Raising a 2-RDM bound without knowing the answer: 8 electrons in 7 orbitals of 1,2,4-triazole with its C3–H7 bond stretched to 2.30 Å

1,2,4-triazole (C₂H₃N₃, SMILES c1nc[nH]n1, with its heavy atoms numbered from the left), with its C3–H7 bond stretched from 1.07 to 2.30 Å. Bond lengths in Å: C1–N2, C3–N4 1.35; N2–C3, C1–N5 1.31. We keep 8 electrons in 7 delocalized RHF/6-31G orbitals, named by their main parts, and freeze the other 28. Filled in the mean field: 1 = sp(N5), 2 = π(N2–C3) + π(C1–N5), 3 = σ(C3–H7), 4 = π(N2–C3) − π(C1–N5). Empty: 5 = σ*(C3–H7), 6 = π*(N2–C3–N4) − π*(N2–C1–N5), 7 = π*(N2–C3–N4) + π*(N2–C1–N5).

H = Σ h_pq E_pq + ½ Σ (pq|rs)(E_pq E_rs − δ_qr E_ps), where E_pq = a_p†a_q + b_p†b_q, and a and b annihilate up and down electrons. Our bounds are for this finite model, defined by these rounded integrals, with h_pq = h_qp, (pq|rs) = (qp|rs) = (rs|pq) and all others zero. Repulsion integrals under 12 were replaced by their mean field. All energies are in millihartree.
h11 = −3020, h22 = −2592, h33 = −2128, h44 = −2638, h55 = −1921, h66 = −2307, h77 = −2182, h13 = 24, h15 = −5, h24 = 127, h26 = 124, h27 = −69, h35 = −371, h46 = −162, h47 = 168, h67 = 111
(11|11) = 764, (11|22) = 297, (11|33) = 157, (11|44) = 394, (11|55) = 155, (11|66) = 369, (11|77) = 302, (22|22) = 420, (22|33) = 207, (22|44) = 357, (22|55) = 208, (22|66) = 331, (22|77) = 420, (33|33) = 458, (33|44) = 239, (33|55) = 456, (33|66) = 273, (33|77) = 232, (44|44) = 387, (44|55) = 236, (44|66) = 372, (44|77) = 367, (55|55) = 491, (55|66) = 269, (55|77) = 233, (66|66) = 409, (66|77) = 351, (77|77) = 441
(14|14) = 35, (16|16) = 27, (17|17) = 14, (24|24) = 99, (26|26) = 52, (27|27) = 90, (35|35) = 175, (36|36) = 15, (46|46) = 91, (47|47) = 83, (56|56) = 12, (67|67) = 89
(11|13) = −53, (11|15) = −30, (11|24) = −123, (11|26) = −67, (11|27) = 21, (11|35) = 37, (11|46) = 139, (11|47) = −88, (11|67) = −107, (22|24) = 15, (22|26) = 44, (22|27) = 14, (22|35) = 56, (22|46) = 17, (22|47) = 59, (22|67) = −17, (33|13) = 29, (33|15) = 18, (33|24) = 51, (33|26) = −29, (33|35) = 36, (33|46) = −68, (33|47) = −31, (33|67) = 72, (44|24) = −16, (44|26) = −24, (44|27) = 26, (44|35) = 74, (44|46) = 36, (44|47) = −21, (44|67) = −13, (55|13) = 27, (55|15) = 15, (55|24) = 50, (55|26) = −25, (55|46) = −64, (55|47) = −27, (55|67) = 69, (66|24) = −13, (66|26) = −34, (66|35) = 94, (66|47) = −43, (77|24) = 23, (77|26) = 40, (77|27) = 17, (77|35) = 71, (77|47) = 56
(12|14) = −18, (12|16) = −16, (13|24) = 16, (13|46) = −21, (13|67) = 18, (14|16) = 29, (14|17) = −21, (15|24) = 12, (15|35) = 14, (15|46) = −14, (15|67) = 13, (16|17) = −18, (24|26) = 19, (24|27) = 47, (24|35) = 23, (24|46) = −55, (24|47) = 40, (24|67) = 82, (26|35) = −17, (26|47) = 61, (27|46) = 32, (27|47) = 14, (27|67) = 35, (35|46) = −36, (35|47) = −20, (35|67) = 37, (36|56) = 13, (46|67) = −63

We want a good lower bound on the energy E of the lowest singlet, and will compare with a trial state only at the end. The variational 2-RDM (two-electron reduced density matrix) lower bound, or bootstrap, is a semidefinite program. Its unknowns are the one- and two-body moments (expectation values), and it minimizes ⟨H⟩ under conditions that the true state meets. The moments that it finds, the minimizer, need not be those of any state. They can be taken real, and averaged over spin rotations and the changes of orbitals' signs that leave H unchanged. We start with the sum rules ⟨N⟩ = 8, ⟨E_pq N⟩ = 8⟨E_pq⟩ and ⟨S²⟩ = 0, and with ⟨O†O⟩ ≥ 0 for every O that removes two electrons (the P condition), adds two (Q) or moves one (G). At each step we try further conditions, going on to larger ones, up to a limit, if none gains much. We shortlist them by their results, and from that list keep the cheapest that gains at least half as much as the best.

For orbital 1, say, α1 = a1†a1, β1 = b1†b1, α1′ = 1 − α1, n1 = E11, m1 = 2 − n1, S1 is its spin, and z1, s1 and d1 project on zero, single and double occupation. Numbers are computed in floating point unless they are called proved. Proved bounds are rounded outwards. Unproved energies and gains can be off by 1 in their last digit, as we round them so that they add up. Working uses the printed numbers, an expectation value given without working uses the unrounded moments, and a 0 may be a small number rounded.

Step 1. P, Q and G give −12513.522. We show a few of the moments, rounded, in units of 10⁻⁴.
moment | meaning | minimizer
n5 | electrons in σ*(C3–H7) | 2315
m3 | holes in σ(C3–H7) | 2256
m4 | holes in orbital 4 | 837
m3n5 | holes in σ(C3–H7) times electrons in σ*(C3–H7) | 4469
m4n6 | holes in orbital 4 times electrons in orbital 6 | 1237
m2n7 | holes in orbital 2 times electrons in orbital 7 | 852
S2·S4 | spin correlation of orbital 2 and orbital 4 | −110
S2·S6 | spin correlation of orbital 2 and orbital 6 | −103
S4·S7 | spin correlation of orbital 4 and orbital 7 | −90
E53² | a pair from σ(C3–H7) to σ*(C3–H7) | −6137
E64² | a pair from orbital 4 to orbital 6 | −2612
E62E74 | electrons from orbital 2 to orbital 6 and from orbital 4 to orbital 7 | −2352

Erdahl's T1 condition is ⟨O†O + OO†⟩ ≥ 0 for any sum O of products of three annihilators. The three-body terms cancel. T2 is like T1, but for products of a creator followed by two annihilators. The negative eigenvalues of the whole T1 matrix, over spin orbitals, add up to −3673 in those units, with most weight on products of the orbitals 346 (13%), 257 (12%), 356 (10%) and 247 (8%). Those of T2 add up to −15842, led by 5†46 (5%), 3†35 (3%), 3†27 (3%) and 4†35 (3%).

To find the numbered tests, we scan thousands of simple inequalities at the minimizer, and pick a few that it breaks, favouring short ones with a large estimated gain.

(1) The spin of orbital 2 can couple to orbital 7 only while that holds one electron, and S2·S7 is −¾ in a singlet and ¼ in a triplet. So S2·S7 ≤ ¼ s7.
⟨¼ s7 − S2·S7⟩ = ¼(105) − 62 ≈ −36, which is impossible.

(2) An odd number of electrons in orbitals 2, 4 and 7 leaves a net spin. With Y = m2 + m4 − n7 − 1 and T = S2 + S4 + S7, Y + 2Tz is odd, so its square is at least 1, and averaging over rotations gives 3Y² + 4T² ≥ 3.
⟨Y²⟩ = ⟨1 − m2 − m4 + 3 n7 + 2 z2 + 2 z4 + 2 d7 + 2 m2m4 − 2 m2n7 − 2 m4n7⟩ = 10000 − 560 − 837 + 3(599) + 2(174) + 2(289) + 2(247) + 2(433) − 2(852) − 2(735) = 9512
⟨T²⟩ = ⟨¾ s2 + ¾ s4 + ¾ s7 + 2 S2·S4 + 2 S2·S7 + 2 S4·S7⟩ = ¾(212) + ¾(259) + ¾(105) + 2(−110) + 2(62) + 2(−90) = 156
⟨3Y² + 4T² − 3⟩ = 3(9512) + 4(156) − 30000 = −840, which is impossible.

Braces limit O to some orbitals. Three sets in braces give the orbitals for each of O's three factors. Doublet or quartet limits O to that spin. We can ask that a few orbitals have a positive reduced density matrix, with only the electron numbers and spins that the other orbitals can complete. Its higher moments are new unknowns, shared with any other condition on those orbitals.
A condition's cost is its number of Lagrange multipliers: one for an equation or inequality, and r(r + 1)/2 for each spin block with r rows, which makes 3724 for P, Q and G. Its least eigenvalue is that of its matrix at the current minimizer, in the moments' units, with a row for each distinct product of operators. Its gain is the rise in the bound when we add it and solve again. A density matrix has a row for each allowed state. Higher moments are chosen to make the least eigenvalue as large as possible, even where kept conditions share them.
To search for good orbitals for a type of condition, we estimate the gains of many choices, solve with up to three of the most promising, and list the best. Other candidates may just take the orbitals of a numbered test. In all we solve with 17 conditions, and list 8.
condition | cost | least eigenvalue | gain
density matrix of {2,7} | 15 | −19 | 0.512
(2) for every choice of orbitals | 35 | – | 0.260
(1) for every choice of orbitals | 42 | – | 0.477
quartet T2 on {6,7}†{2,6,7}{4,6,7} | 78 | −61 | 1.695
density matrix of {2,4,7} | 105 | −5.0 | 1.829
quartet T2 on {2,4,6,7} | 300 | −70 | 2.770
T2 on {6,7}†{6,7}{2,4,6,7} | 355 | −77 | 1.827
T1 on {6,7}{2,4,7}{2,3,4,6} | 480 | −81 | 2.615
We keep quartet T2 on {6,7}†{2,6,7}{4,6,7}, and the bound rises to −12511.827.

Step 2. From here on we mostly pick moments that have changed a lot, or that a test below depends on.
moment | meaning | last minimizer | minimizer
m3n5 | holes in σ(C3–H7) times electrons in σ*(C3–H7) | 4469 | 4477
S4·S5 | spin correlation of orbital 4 and σ*(C3–H7) | −25 | 16
S5·S7 | spin correlation of σ*(C3–H7) and orbital 7 | 32 | −21
E42² | a pair from orbital 2 to orbital 4 | 314 | 268
E54² | a pair from orbital 4 to σ*(C3–H7) | 534 | 771

The negative eigenvalues of T1 add up to −3062, led by 346 (19%), 257 (14%), 355 (6%) and 356 (5%). Those of T2 add up to −13468, led by 5†46 (7%), 3†27 (4%), 6†35 (4%) and 3†35 (4%).

(3) X = n5 − m3, the electrons in σ(C3–H7) and σ*(C3–H7) less 2, takes integer values, so X² ≥ X.
⟨X⟩ = ⟨n5 − m3⟩ = 2313 − 2261 = 52
⟨X²⟩ = ⟨m3 + n5 + 2 z3 + 2 d5 − 2 m3n5⟩ = 2261 + 2313 + 2(1113) + 2(1087) − 2(4477) = 20
⟨½X(X − 1)⟩ = ½(20) − ½(52) = −16, which is impossible.

(4) This tests the amplitude for moving a pair from σ*(C3–H7) to orbital 6 with the T1 operators u = a3a5b5, v = a3a6b6 and w = a3a4b4, writing (u,v) for ⟨u†v + vu†⟩.
(u,u) = ⟨α3α5β5 + α3′α5′β5′⟩ = ⟨½ m3 + d5 − ½ m3n5⟩ = ½(2261) + 1087 − ½(4477) = −21, which is already impossible
(v,v) = ⟨α3α6β6 + α3′α6′β6′⟩ = ⟨½ m3 + d6 − ½ m3n6⟩ = ½(2261) + 276 − ½(568) = 1122.5
(w,w) = ⟨α3α4β4 + α3′α4′β4′⟩ = ⟨1 − ½ m3 − m4 + z4 + ½ m3m4⟩ = 10000 − ½(2261) − 846 + 326 + ½(252) = 8475.5
(u,v) = ⟨a6†b6†b5a5⟩ = ⟨½ E65²⟩ = ½(331) = 165.5
(u,w) = ⟨a5†b5†b4a4⟩ = ⟨½ E54²⟩ = ½(771) = 385.5
(v,w) = ⟨a6†b6†b4a4⟩ = ⟨½ E64²⟩ = ½(−2628) = −1314
For O = 18u − 4v − w, (O,O) = 324(−21) + 16(1122.5) + 8475.5 − 144(165.5) − 36(385.5) + 8(−1314) = −28590.5, which is impossible.

We solve with 23 conditions, and list 11.
condition | cost | least eigenvalue | gain
(3) alone | 1 | – | 0.089
(4) alone | 1 | – | 0.296
density matrix of {3,5} | 15 | −5.2 | 0.149
density matrix of {3,5,6} | 105 | −10 | 1.400
T1 on {3,4,5,6} | 220 | −116 | 0.781
T1 on {2,4,6,7} | 220 | −35 | 1.189
quartet T2 on {1,3,5,6} | 300 | −82 | 0.894
quartet T2 on {3,6}†{2,4,5,6,7}{3,4,5,6,7} | 465 | −81 | 0.835
T2 on {3,6,7}†{3,5}{3,4,6} | 681 | −113 | 0.771
density matrix of {1,3,5,6} | 902 | −2.8 | 1.630
T1 on {2,3,4,5,6,7} | 2695 | −137 | 2.589
We keep the density matrix of {3,5,6}, and the bound rises to −12510.427.

Step 3.
moment | meaning | last minimizer | minimizer
m2 | holes in orbital 2 | 506 | 499
m4 | holes in orbital 4 | 846 | 803
m3n6 | holes in σ(C3–H7) times electrons in orbital 6 | 568 | 274
n5n6 | electrons in σ*(C3–H7) times electrons in orbital 6 | 605 | 298
E53² | a pair from σ(C3–H7) to σ*(C3–H7) | −6140 | −6183

The negative eigenvalues of T1 add up to −1727, led by 346 (13%), 257 (10%), 467 (6%) and 456 (5%). Those of T2 add up to −6902, led by 5†46 (4%), 5†35 (3%), 4†46 (3%) and 3†35 (3%).

(5) This tests the amplitude for moving an electron from orbital 2 to orbital 4 with the T1 operators u = a2a6a7 and v = a4a6a7.
(u,u) = ⟨α2α6α7 + α2′α6′α7′⟩ = ⟨½ m2 − ¼ m2n6 − ¼ m2n7 + ¼ n6n7 + ⅓ S2·S6 + ⅓ S2·S7 + ⅓ S6·S7⟩ = ½(499) − ¼(472) − ¼(739) + ¼(436) + ⅓(−84) + ⅓(57) + ⅓(−94) ≈ 15.4
(v,v) = ⟨α4α6α7 + α4′α6′α7′⟩ = ⟨½ m4 − ¼ m4n6 − ¼ m4n7 + ¼ n6n7 + ⅓ S4·S6 + ⅓ S4·S7 + ⅓ S6·S7⟩ = ½(803) − ¼(1172) − ¼(686) + ¼(436) + ⅓(9) + ⅓(−77) + ⅓(−94) = −8, which is already impossible
(u,v) = ⟨−a4†a2 + a4†a2α6 + a4†a2α7⟩ = ⟨−½ E42 + ⅙ E42n6 + ⅙ E42n7 − ⅙ E62E46 − ⅙ E72E47⟩ = −½(−33) + ⅙(−2) + ⅙(−129) − ⅙(42) − ⅙(54) ≈ −21.3
For O = u + v, (O,O) = 15.4 + (−8) + 2(−21.3) ≈ −35, which is impossible.

(6) The spin of orbital 7 can couple to orbital 2 only while that holds one electron. So S2·S7 ≤ ¼ s2.
⟨¼ s2 − S2·S7⟩ = ¼(198) − 57 = −7.5, which is impossible.

T2′ extends T2 by letting each of its two squares add its own single annihilators, on any of the same orbitals, to O. Occupation probabilities are only the diagonal of a density matrix: each pattern of up and down electrons on the orbitals gets a nonnegative probability.
We solve with 20 conditions, and list 10.
condition | cost | least eigenvalue | gain
(6) alone | 1 | – | 0.028
T1 on {6}{7}{2,4} | 13 | −21 | 0.094
occupation probabilities of {2,4,7} | 36 | 0.36 | 0.000
T1 on {2,6}{2,4,7}{4,6,7} | 181 | −31 | 0.904
T1 on {1,2,4,6,7} | 875 | −34 | 1.390
T2 on {2,4,7}†{2,6,7}{4,6,7} | 1074 | −35 | 0.818
T2 on {2,4,6,7}†{2,6,7}{2,4,6,7} | 2130 | −53 | 1.439
T2′ on {2,4,6,7}†{2,6,7}{2,4,6,7} | 2646 | −69 | 1.690
T2′ on {2,4,6,7} | 2928 | −71 | 1.739
all of T1 | 6958 | −70 | 2.222
We keep T1 on {1,2,4,6,7}, and the bound rises to −12509.037.

Step 4.
moment | meaning | last minimizer | minimizer
m3m4 | holes in σ(C3–H7) times holes in orbital 4 | 192 | 106
n5n6 | electrons in σ*(C3–H7) times electrons in orbital 6 | 298 | 243
n5n7 | electrons in σ*(C3–H7) times electrons in orbital 7 | 154 | 67
E42E76 | electrons from orbital 2 to orbital 4 and from orbital 6 to orbital 7 | −540 | −583
E64E35 | electrons from orbital 4 to orbital 6 and from σ*(C3–H7) to σ(C3–H7) | −593 | −548

The negative eigenvalues of T1 add up to −896, led by 346 (16%), 257 (12%), 356 (9%) and 357 (7%). Those of T2 add up to −4067, led by 5†46 (4%), 3†35 (4%), 5†35 (3%) and 4†35 (3%).

(7) This tests the amplitude for moving an electron from orbital 6 to orbital 7 with the T1 operators u = a3a5a6 and v = a3a5a7.
(u,u) = ⟨α3α5α6 + α3′α5′α6′⟩ = ⟨½ m3 − ¼ m3n5 − ¼ m3n6 + ¼ n5n6 + ⅓ S3·S5 + ⅓ S3·S6 + ⅓ S5·S6⟩ = ½(2261) − ¼(4438) − ¼(242) + ¼(243) + ⅓(−46) + ⅓(3) + ⅓(−7) ≈ 4.6
(v,v) = ⟨α3α5α7 + α3′α5′α7′⟩ = ⟨½ m3 − ¼ m3n5 − ¼ m3n7 + ¼ n5n7 + ⅓ S3·S5 + ⅓ S3·S7 + ⅓ S5·S7⟩ = ½(2261) − ¼(4438) − ¼(88) + ¼(67) + ⅓(−46) + ⅓(−4) + ⅓(−1) = −1.25, which is already impossible
(u,v) = ⟨−a7†a6α3′ + a7†a6α5⟩ = ⟨−⅙ E76m3 + ⅙ E76n5 − ⅙ E73E36 − ⅙ E56E75⟩ = −⅙(−5) + ⅙(−43) − ⅙(−4) − ⅙(27) ≈ −10.2
For O = u + v, (O,O) = 4.6 + (−1.25) + 2(−10.2) = −17.05, which is impossible.

We solve with 12 conditions, and list 9.
condition | cost | least eigenvalue | gain
(7) with any coefficients | 3 | −9.2 | 0.043
T1 on {3}{5}{6,7} | 13 | −9.2 | 0.043
occupation probabilities of {1,3,5} | 36 | −0.16 | 0.006
density matrix of {2,4,6,7} | 902 | −0.77 | 0.846
density matrices of {1,2,3,5} and {2,4,6,7} | 1804 | −0.77 | 0.959
quartet T2 on {1,3,5}†{1,3,4,5,6,7}{2,3,4,5,6,7} | 2016 | −17 | 0.185
all of T1 | 6958 | −47 | 0.832
quartet T2 | 10878 | −31 | 0.609
T2 on {1,2,4,5,6,7}†{2,3,4,7}{3,4,5,6,7} | 20961 | −41 | 0.691
We keep the density matrix of {2,4,6,7}, and the bound rises to −12508.191.

Step 5.
moment | meaning | last minimizer | minimizer
m1 | holes in sp(N5) | 63 | 51
m3 | holes in σ(C3–H7) | 2261 | 2253
m3n7 | holes in σ(C3–H7) times electrons in orbital 7 | 88 | 39
n6n7 | electrons in orbital 6 times electrons in orbital 7 | 383 | 273
E42 | an electron from orbital 2 to orbital 4 | −40 | −36

The negative eigenvalues of T2 add up to −2439, led by 5†46 (5%), 3†35 (4%), 5†35 (4%) and 3†27 (3%).

(8) An odd number of electrons in σ*(C3–H7) leaves a net spin. With Y = n5 − 1 and T = 2 S1 + 2 S3 + S5, Y + 2Tz is odd, so 3Y² + 4T² ≥ 3.
⟨Y²⟩ = ⟨1 − n5 + 2 d5⟩ = 10000 − 2283 + 2(1097) = 9911
⟨T²⟩ = ⟨3 s1 + 3 s3 + ¾ s5 + 8 S1·S3 + 4 S1·S5 + 4 S3·S5⟩ = 3(28) + 3(69) + ¾(89) + 8(−13) + 4(−12) + 4(−43) ≈ 34
⟨3Y² + 4T² − 3⟩ = 3(9911) + 4(34) − 30000 = −131, which is impossible.

We solve with 5 conditions, and list 4.
condition | cost | least eigenvalue | gain
(8) for every choice of orbitals | 105 | – | 0.024
density matrix of {1,3,5,6} | 902 | −0.27 | 0.179
quartet T2 on {1,3,4,5,6,7}†{1,3,4,5,6,7}{2,3,4,5,6,7} | 8001 | −27 | 0.345
T2 on {1,2,3,4,5,6}†{1,3,4,7}{2,3,5,6,7} | 28689 | −32 | 0.467
We keep quartet T2 on {1,3,4,5,6,7}†{1,3,4,5,6,7}{2,3,4,5,6,7}, and the bound rises to −12507.846.

We stop here, as the conditions' gains have become small next to their total so far.

How much is still missing? The bound has risen by 5.676, while the sum of T2's negative eigenvalues, in units of 10⁻⁴, has gone from −15842 to −719. But that sum can't see what T2 itself misses, so a small one doesn't mean a small gap. To know, we need an upper bound.
A configuration lists the number of electrons in each orbital. The upper bound comes from a trial state, here the lowest singlet eigenvector, at −12506.117. Its main configurations, with their weights rounded down, are 2222000 83.1%, 2202200 10.1%, 2121011 1.9%, 2220020 1.5%, 2022002 0.79%, 2220002 0.50%. So the gap was 7.405 and is now 1.729, with 77% of it closed.

These five additions cost 9961. Leaving out each addition in turn would lose 0.000, 0.141, 0.134, 0.804 and 0.345. So quartet T2 on {6,7}†{2,6,7}{4,6,7} could now be dropped. For comparison, P, Q and G would leave 2.169 with all of T1 at a cost of 6958, or 0.306 with all of T2′ at a cost of 74781.

For the conditions that we kept, the Lagrange multipliers write H as a constant plus terms with nonnegative expectation values (a sum-of-squares certificate, too long to print). Rounding them and the trial state, checking in exact arithmetic and rounding the result outwards proves −12507.847 ≤ E ≤ −12506.116.
Evaluating the certificate in the trial state shows where the remaining gap is, rounded so as to add up: 0.005 in P, 0.096 in Q, 0.989 in G, 0.051 in the density matrix of {3,5,6}, 0.089 in T1 on {1,2,4,6,7}, 0.136 in the density matrix of {2,4,6,7} and 0.363 in quartet T2 on {1,3,4,5,6,7}†{1,3,4,5,6,7}{2,3,4,5,6,7}. The other condition has under 0.001.